Temple's bound by hand for the lowest Pᵉ level of charges −2, −1, +4 with masses 3, 2, ∞

Particles 1, 2 and 3 have charges −2, −1, +4 and masses 3, 2, ∞, and move in continuous space. With ħ = 1,
H = p₁²/6 + p₂²/4 − 8/r₁ − 4/r₂ + 2/r₁₂,
where r₁ and r₂ are measured from particle 3.
The Pᵉ sector has L = 1 and even parity. It has no s orbitals, so its continuum starts at E∞ = −24, the 2p energy of the pair (1, 3). Enclose its lowest level E₁ with a single exponential, relative to the binding energy B = E∞ − E₁.

Bounds are rounded outwards (lower ones down, upper ones up). Gaps and the final percentages come from the printed numbers.

The next level. Removing the positive term 2/r₁₂ lowers the first levels to −28 (2p2p), −232/9 (2p3p), −25 (2p4p) and −24.64 (2p5p). On 2p2p, 2p3p and 2p4p, r₁₂ has the matrix D ≈ [0.66427, −0.21212, −0.087503; −0.21212, 1.5803, −0.46493; −0.087503, −0.46493, 2.8851], and by Cauchy–Schwarz 1/r₁₂ is at least the operator that is D⁻¹ on them and 0 elsewhere (Bazley's projection). Adding 2D⁻¹ to their energies gives [−24.81336, 0.47887, 0.17382; 0.47887, −24.37724, 0.24022; 0.17382, 0.24022, −24.26280], with eigenvalues −25.1218, −24.4772 and −23.8544. 2p5p and the higher states stay put, so, rounding down, E₂ ≥ −24.64. With no level in between, (H − E₁)(H + 24.64) ≥ 0, which is Temple's E₁ ≥ ⟨H⟩ − σ²/(−24.64 − ⟨H⟩) for a state with ⟨H⟩ < −24.64 and variance σ².

An uncorrelated function. Take φ = A exp(−12r₁ − 1.4r₂), with wⱼ = xⱼ + iyⱼ, A = w₁z₂ − z₁w₂ and θᵢ the angle at particle i:
Hφ/φ = −24.49 − 2.6/r₂ + 2/r₁₂.
Here ⟨1/r₂⟩ = 0.7 and ⟨1/r₁₂⟩ ≈ 0.691004, so ⟨H⟩ ≈ −24.49000 − 1.82000 + 1.38201 = −24.92799, which rounds up to −24.9279. Also ⟨1/r₁₂²⟩ ≈ 0.630182, ⟨1/r₂²⟩ = 49/75 and ⟨1/(r₂r₁₂)⟩ ≈ 0.633929. The covariances of 1/r₂ and 1/r₁₂ are
[0.1633, 0.1502; 0.1502, 0.1527].
Weighted by the coefficients in Hφ/φ, the diagonal gives 1.1039 + 0.6108 and the cross terms −1.5621, so σ² ≈ 0.1526. Subtracting 0.1526/0.2879 gives −25.458 ≤ E₁ ≤ −24.9279.

A correlated function. Take φ = A exp(−12r₁ − 1.8r₂ + 0.1r₁₂):
Hφ/φ ≈ −24.81417 − 2.2/r₂ + 11/(6r₁₂) + 0.4 cos θ₁ + 0.09 cos θ₂.
Here ⟨1/r₂⟩ ≈ 0.85093, ⟨1/r₁₂⟩ ≈ 0.83330, ⟨cos θ₁⟩ ≈ 0.14722 and ⟨cos θ₂⟩ ≈ 0.98144, so ⟨H⟩ ≈ −24.81417 − 1.87205 + 1.52772 + 0.05889 + 0.08833 = −25.01128, which rounds up to −25.011. The covariances of 1/r₂, 1/r₁₂, cos θ₁ and cos θ₂ are
[0.2422, 0.2146, 0.03576, −0.01222; 0.2146, 0.2180, −0.001689, −0.01126; 0.03576, −0.001689, 0.1964, −0.001876; −0.01222, −0.01126, −0.001876, 0.001590].
Weighted by the coefficients in Hφ/φ, the diagonal gives 1.17225 + 0.73272 + 0.03142 + 0.00001 and the cross terms −1.79553, so σ² ≈ 0.1409. Subtracting 0.1409/0.371 gives −25.391 ≤ E₁ ≤ −25.011.

For scale, a separate calculation with 91 Hylleraas terms gives −25.06690 ≤ E₁ ≤ −25.06606, whose upper end gives B ≈ 1.07. These are several choices of exp(−αr₁ − βr₂ + γr₁₂), some tuned on a coarse grid:
choice | α, β, γ | E₁ ≤ | σ² | E₁ ≥ | gap/B
hydrogenic | 12, 4, 0 | −24.332 | 3.75 | none, as ⟨H⟩ > −24.64 | –
tuned for ⟨H⟩ at γ = 0 | 12, 2.2, 0 | −25.055 | 0.262 | −25.687 | 0.59
tuned for Temple at γ = 0 | 12, 1.4, 0 | −24.9279 | 0.1526 | −25.458 | 0.50
tuned for ⟨H⟩ | 12, 2.4, 0.2 | −25.059 | 0.1651 | −25.454 | 0.37
tuned for Temple | 12, 1.8, 0.1 | −25.011 | 0.1409 | −25.391 | 0.36
exact cusps | 12, 4, 1.2 | −24.78749 | 4.026 | −52.1 | 26

One more term, ψ = (1 + t f) A exp(−12r₁ − 1.8r₂ + 0.1r₁₂), with t chosen for the lower bound:
f | t | E₁ ≤ | σ² | E₁ ≥ | gap/B
r₁r₂ cos θ₃ | 0.025 | −25.011 | 0.1355 | −25.377 | 0.34
r₂² | 0.058 | −24.974 | 0.1355 | −25.380 | 0.38
The table leaves out f = r₁₂, r₁₂², (r₁ − r₂)², r₁r₂, r₁, r₂ and (r₁₂ − r₂), each of which removes under 3% of the lower bound's error. For f = r₁r₂ cos θ₃, in Lehmann's form, E₁ ≥ −24.64 + ‖(H + 24.64)ψ‖²/⟨ψ|H + 24.64|ψ⟩ ≈ −24.64 − (0.2787 − 0.4234t + 8.490t²)/(0.3713 + 0.01544t − 0.4385t²), which at t = 0.025 is at least −25.377.

Measured from −25.06606, that function's upper bound is 5.1% of B higher and its lower bound 29% lower, against 270% without repulsion. Bazley's small matrix itself gives E₁ ≥ −25.122, which is 5.2% lower, and so beats every Temple bound from these one- and two-term functions.